The ground-state spin of Fe₆Mo as a sulfide-bridged vertex-sharing double cubane

Sites 1, 2, 3 are Fe²⁺ (s = 2); site 4 is Mo³⁺ (s = 3/2); sites 5, 6, 7 are Fe³⁺ (s = 5/2). H = Σ J Sᵢ·Sⱼ over 12 bonds (model values, cm⁻¹):
J = 400 on 5–6, 5–7, 6–7
J = 300 on 4–5, 4–6, 4–7
J = 100 on 1–4, 2–4, 3–4
J = 50 on 1–2, 1–3, 2–3
Without diagonalizing, which total spin from 0 to 15 has the least energy E(S)? M is the total Sᶻ.

Bounds are rounded outwards (lower ones down, upper ones up). Differences and the percentage come from the printed bounds.

Lieb–Mattis fails on the loop 1–2–3–1, with its 3 antiferromagnetic bonds. A best collinear state turns 2, 4, 5 down and frustrates 1–3, 2–4, 4–5, 6–7, for an energy −12375 + 2×4125 = −4125 and |M| = 3.

S(A) sums the spins on the sites A, and a ⊗ b → c gives the sizes of two spins and of their sum. In a coupled state Sᵢ acts as gᵢS(A) (projection theorem), with g = 1 at first. Joining A to B adds the energy K times the product S(A)·S(B), where K = Σ J gᵢgⱼ over the bonds between them:
  S₅ with S₇, 5/2 ⊗ 5/2 → 3: product (12 − 8.75 − 8.75)/2 = −2.75, K = 400, energy −1100; g scales by 1/2 and 1/2.
  S(5,7) with S₆, 3 ⊗ 5/2 → 1/2: product (0.75 − 12 − 8.75)/2 = −10, K = 2×400×(1/2) = 400, energy −4000; g scales by (12 − 10)/0.75 = 8/3 and −5/3.
  S₁ with S₂, 2 ⊗ 2 → 0: product (0 − 6 − 6)/2 = −6, K = 50, energy −300.
  S₄ with S(5,6,7), 3/2 ⊗ 1/2 → 1: product (2 − 3.75 − 0.75)/2 = −1.25, K = 2×300×(4/3) + 300×(−5/3) = 300, energy −375; g scales by (3.75 − 1.25)/2 = 5/4 and −1/4.
  S₃ with S(4,5,6,7), 2 ⊗ 1 → 1: product (2 − 6 − 2)/2 = −3, K = 100×(5/4) = 125, energy −375.
So min E ≤ −1100 − 4000 − 300 − 2×375 = −6150, with S = 1 carried by S(3…7). A matrix-product state certifies E(1) ≤ −6159.2. Any sector with a lower bound above that is out.

Split H − 225M into solvable pieces, whose minima add up to a lower bound. M′ is a piece's own M:
  50 S₄·S(1,2,3) is least at 3/2 ⊗ 6 → 9/2: 50×(−10.5) = −525
  50 S(5,6,7)² − 225M′ is least at spin 3/2: 50×3.75 − 225×(3/2) = −150
  25 S(1,2,3,4)² − 225M′ is least at spin 7/2: 25×15.75 − 225×(7/2) = −393.75
  150 S(4,5,6,7)² is least at spin 0: 150×0 = 0
Bonds in several pieces get their full J: 2×50 = 100 on 1–4; 300 + 100 = 400 on 5–6. The pieces' fields total 225 on every site. Subtract the squares' s(s+1) terms, 6356.25. The sum is −525 − 150 − 393.75 − 6356.25 = −7425, so at M = S, E(S) ≥ −7425 + 225S. That reaches −6159.2 at S ≈ 5.63, and excludes S ≥ 6.

A moment bound minimizes ⟨H⟩ requiring only ⟨O†O⟩ ≥ 0 for spin polynomials O of a given degree (at degree 3, scalars and vectors on connected sites), and that S² acts as S(S+1) in the moments used. Optimality adds two facts about a sector's lowest state: ⟨[H, Sᵢ·Sⱼ×Sₖ]⟩ = 0, and ⟨[O, [H, O]]⟩ ≥ 0 for O = Σ c Sᵢ·Sⱼ. Certified bounds on E(S) (costs are for S = 1), with a dash where one wasn't run:
S | multiplets | degree 1 (5 moments, <0.1 s) ≥ | degree 2 (33, <0.1 s) ≥ | + optimality (33, 0.1 s) ≥ | + degree 3 (115, 0.4 s) ≥ | trial ≤
0 | 293 | −6241.7 | −6159.1 | −6159.1 | −6159.1 | −6124.9
1 | 834 | −6410.3 | −6200.0 | −6199.9 | −6196.4 | −6159.2
2 | 1250 | −6477.3 | −6199.9 | −6199.9 | −6194.1 | −6147.3
3 | 1490 | −6496.8 | −6157.7 | – | – | −6089.1
4 | 1542 | −6470.8 | −6070.8 | – | – | –
5 | 1431 | −6400.0 | −5939.4 | – | – | –
The spins not listed are already excluded.

Degree 1 removes none; degree 2 removes S = 0, 3, 4 and 5; optimality removes none; degree 3 removes none. E(1) is enclosed to 37.2 cm⁻¹ (0.60% of 6159.2). The bounds don't decide between S = 1 and 2. The trial energy for S = 2 is 11.9 cm⁻¹ above that for 1, and E(2) is enclosed to 46.8. The collinear 3 is ruled out.

Uncertified mean ⟨Sᶻᵢ⟩ at M = S = 1 in the last relaxation (trial state in brackets): 0.42 (0.49) on {1,2,3}, −0.66 (−0.70) on {4}, 0.13 (0.07) on {5,6,7}. Over all sites they add up to M, apart from rounding.